Local energies for Rydberg atoms with blockade on a graph of five sites and seven bonds

The bonds ⟨ij⟩ are 1–2, 1–3, 2–3, 2–4, 2–5, 3–4, 3–5. Each atom is 0 or 1 (excited, at energy δ), and bonded atoms are never both excited. Each allowed flip has amplitude −g. Enclose the lowest eigenvalue E₀ for
  (a) g = 2 on sites 2, 3 and 3 elsewhere; δ = 0
  (b) g = 1 on sites 2, 3 and 2 elsewhere; δ = 4 on sites 2, 3 and 0 elsewhere
  (c) g = 1; δ = −4

Bounds are rounded outwards (lower ones down, upper ones up). Percentages come from the rounded numbers as printed.

(a) No off-diagonal element is positive, so by Perron–Frobenius some ground state is nonnegative and has every symmetry. Up to the site permutations (1 4 5), (1 4) and (2 3), the amplitudes (with their weights) are ψ₁ on 00000 (1), ψ₂ on 10000 (3), ψ₃ on 01000 (2), ψ₄ on 10010 (3), ψ₅ on 10011 (1). The weight w counts the configurations that share an amplitude. H is symmetric for the squared norm Σ wψ², and ⟨H⟩ = Σ wψ(Hψ)/Σ wψ². On the amplitudes, H acts as
  (Hψ)₁ = −9ψ₂ − 4ψ₃
  (Hψ)₂ = −3ψ₁ − 6ψ₄
  (Hψ)₃ = −2ψ₁
  (Hψ)₄ = −6ψ₂ − 3ψ₅
  (Hψ)₅ = −9ψ₄
The row sums are −13, −9, −2, −9, −9, so E₀ ≥ −13 (Gershgorin).

For any positive ψ, the lowest level is a weighted average of the entry-by-entry ratios Hψ/ψ, as the overlap of ψ with that nonnegative ground state shows. So the least ratio is a lower bound (Barta), while ⟨H⟩ is an upper bound. ψ = (6, 5, 2, 5, 5) gives Hψ = (−53, −48, −12, −45, −45), with ratios of about −8.83, −9.6, −6, −9, −9. The least gives E₀ ≥ −48/5 = −9.6, and ⟨H⟩ = (−318 − 720 − 48 − 675 − 225)/(36 + 75 + 8 + 75 + 25) = −662/73 ≤ −9.0684.

ψ = (13, 12, 3, 12, 12) gives Hψ = (−120, −111, −26, −108, −108), with ratios of about −9.23, −9.25, −8.67, −9, −9. The least gives E₀ ≥ −37/4 = −9.25, and ⟨H⟩ = (−1560 − 3996 − 156 − 3888 − 1296)/(169 + 432 + 18 + 432 + 144) ≤ −9.1179.

ψ = (82, 75, 18, 73, 72) gives Hψ = (−747, −684, −164, −666, −657), with ratios of about −9.11, −9.12, −9.11, −9.12, −9.125. The least gives E₀ ≥ −73/8 = −9.125, and ⟨H⟩ = (−61254 − 153900 − 5904 − 145854 − 47304)/(6724 + 16875 + 648 + 15987 + 5184) ≤ −9.1200.

Hence −9.125 ≤ E₀ ≤ −9.1200, a gap of 0.055% of the trial energy's depth below the best unsymmetrized configuration (at 0). Numerically (uncertified) E₀ ≈ −9.12009, so the lower bound has 98% of the slack.

(b) Now
  (Hψ)₁ = −6ψ₂ − 2ψ₃
  (Hψ)₂ = −2ψ₁ − 4ψ₄
  (Hψ)₃ = −ψ₁ + 4ψ₃
  (Hψ)₄ = −4ψ₂ − 2ψ₅
  (Hψ)₅ = −6ψ₄
The row sums are −8, −6, 3, −6, −6, so E₀ ≥ −8.

ψ = (6, 6, 1, 6, 6) gives Hψ = (−38, −36, −2, −36, −36), with ratios of about −6.33, −6, −2, −6, −6. The least gives E₀ ≥ −19/3 ≥ −6.3334, and ⟨H⟩ = (−228 − 648 − 4 − 648 − 216)/(36 + 108 + 2 + 108 + 36) = −872/145 ≤ −6.0137.

ψ = (20, 19, 2, 19, 19) gives Hψ = (−118, −116, −12, −114, −114), with ratios of about −5.9, −6.11, −6, −6, −6. The least gives E₀ ≥ −116/19 ≥ −6.1053, and ⟨H⟩ = (−2360 − 6612 − 48 − 6498 − 2166)/(400 + 1083 + 8 + 1083 + 361) ≤ −6.0252.

ψ = (90, 87, 9, 86, 86) gives Hψ = (−540, −524, −54, −520, −516), with ratios of about −6, −6.02, −6, −6.05, −6. The least gives E₀ ≥ −260/43 ≥ −6.0466, and ⟨H⟩ = (−48600 − 136764 − 972 − 134160 − 44376)/(8100 + 22707 + 162 + 22188 + 7396) ≤ −6.0256.

Hence −6.0466 ≤ E₀ ≤ −6.0256, a gap of 0.35% of the trial energy's depth below the best unsymmetrized configuration (at 0). Numerically E₀ ≈ −6.0257, so the lower bound has over 99% of the slack.

(c) Now
  (Hψ)₁ = −3ψ₂ − 2ψ₃
  (Hψ)₂ = −ψ₁ − 4ψ₂ − 2ψ₄
  (Hψ)₃ = −ψ₁ − 4ψ₃
  (Hψ)₄ = −2ψ₂ − 8ψ₄ − ψ₅
  (Hψ)₅ = −3ψ₄ − 12ψ₅
The row sums are −5, −7, −5, −11, −15, so E₀ ≥ −15.

ψ = (1, 1, 1, 1, 3) gives Hψ = (−5, −7, −5, −13, −39), with ratios −5, −7, −5, −13, −13. The least gives E₀ ≥ −13, and ⟨H⟩ = (−5 − 21 − 10 − 39 − 117)/(1 + 3 + 2 + 3 + 9) = −32/3 ≤ −10.6666.

ψ = (1, 1, 1, 3, 12) gives Hψ = (−5, −11, −5, −38, −153), with ratios of about −5, −11, −5, −12.67, −12.75. The least gives E₀ ≥ −51/4 = −12.75, and ⟨H⟩ = (−5 − 33 − 10 − 342 − 1836)/(1 + 3 + 2 + 27 + 144) = −742/59 ≤ −12.5762.

ψ = (2, 5, 1, 20, 84) gives Hψ = (−17, −62, −6, −254, −1068), with ratios of about −8.5, −12.4, −6, −12.7, −12.71. The least gives E₀ ≥ −89/7 ≥ −12.7143, and ⟨H⟩ = (−34 − 930 − 12 − 15240 − 89712)/(4 + 75 + 2 + 1200 + 7056) ≤ −12.7057.

Hence −12.7143 ≤ E₀ ≤ −12.7057, a gap of 1.2% of the trial energy's depth below the best unsymmetrized configuration (at −12). Numerically E₀ ≈ −12.70824, so the lower bound has 70% of the slack.